Two equal rooms joined by two doors

The hard box 0 < x < 4, 0 < y < 5 has a thin hard wall at x = 2, open for 0 < y < 1 and 2 < y < 4. Bound the lowest levels of the continuum −∇².

Bounds, including those on the lowest level's shift, are rounded outwards (lower ones down, upper ones up). Gaps and the shift come from the printed numbers.

Without the wall, the first levels are 41π²/400 = 1.012 and 89π²/400 = 2.196. With the doors shut, the first is 29π²/100 = 2.862. At energy E, the mode sin qy with q = mπ/5 has κ = √(q² − E), and with unit value at the wall and zero at both ends, its slope drops there by D = 2κ coth 2κ.

Weinstein's method lowers the levels by relaxing ψ = 0 on the wall to the single condition ∫gψ dy = 0. Take g = 3 on (1, 1.25), 3 on (1.25, 1.75), 12 on (1.75, 2), 11 on (4, 4.25) and 2 on (4.25, 5), so that G = ∫g sin qy dy = [3 cos(q) + 9 cos(7q/4) − 12 cos(2q) + 11 cos(4q) − 9 cos(17q/4) − 2 cos(5q)]/q. At E = 1.65:

m | κ | D | G | G²/D ≤
1 | 1.1204i | −1.775 | 6.2462 | −21.98
2 | 0.2662i | 0.9037 | 1.157 | 1.49
3 | 1.3795 | 2.781 | 3.554 | 4.55
4 | 2.160 | 4.322 | −6.778 | 10.63
5 | 2.867 | 5.734 | −0.637 | 0.08
6 | 3.5443 | 7.089 | 0.022 | 0.01
7 | 4.2065 | 8.413 | 1.523 | 0.28
8 | 4.8596 | 9.719 | 2.394 | 0.59
9 | 5.507 | 11.01 | −3.587 | 1.17
11 | 6.791 | 13.58 | 0.568 | 0.03

The modes that the table skips have G = 0. The later terms add at most 2.80, for a total of at most −0.35. A negative total means that the constraint removes the one level below E, so λ₁ ≥ 1.65. From above, let ψ solve −∇²ψ = Eψ in each room. Across the doors it is piecewise linear, with 0 at the ends and 1 at 0.5, 5 at 2.5, 6 at 3 and 5 at 3.5. Its transform is F = [4 sin(q/2) − 2 sin(q) − 10 sin(2q) + 8 sin(5q/2) + 4 sin(3q) + 8 sin(7q/2) − 10 sin(4q)]/q². At E = 1.78:

m | κ | D | F | F²D ≤
1 | 1.17695i | −2.343 | 7.468 | −130.6
2 | 0.4482i | 0.7166 | −3.722 | 10.0
3 | 1.3316 | 2.689 | −2.865 | 22.1
4 | 2.130 | 4.262 | 4.199 | 75.2
5 | 2.8442 | 5.689 | 0.405 | 1.0
6 | 3.526 | 7.052 | −0.669 | 3.2
7 | 4.191 | 8.382 | 0.289 | 0.8
8 | 4.8463 | 9.693 | −0.184 | 0.4
9 | 5.495 | 10.99 | 0.890 | 8.8
11 | 6.782 | 13.56 | −0.596 | 4.9

The modes that the table skips have F = 0. The later terms add at most 3.9, for a total of at most −0.3. This has the sign of ∫|∇ψ|² − Eψ², so λ₁ ≤ 1.78. With several functions of each kind the sums become matrices, whose negative eigenvalues count the levels. The first row below starts afresh, with a constant g on each piece of wall and a single hat function in each door, and later rows subdivide these, most finely near the wall's tips. Levels that the first row already fixes to within 0.05% are left out.

functions g, ψ | λ₁ | λ₃ | λ₅ | λ₁'s gap/shift | time
2, 2 | 1.54 to 1.89 | 3.38 to 3.72 | 4.64 to 5.59 | 30% | 0.1 s
7, 7 | 1.661 to 1.734 | 3.465 to 3.547 | 5.10 to 5.23 | 6.3% | 0.2 s
14, 14 | 1.688 to 1.708 | 3.489 to 3.511 | 5.151 to 5.184 | 1.7% | 0.2 s
31, 31 | 1.6965 to 1.6982 | 3.498 to 3.501 | 5.163 to 5.167 | 0.15% | 0.4 s

The shift of λ₁ from the shut room is 1.163 to 1.166, and the table divides by the first. This shift is also the splitting from the lowest odd state, since that ignores the doors.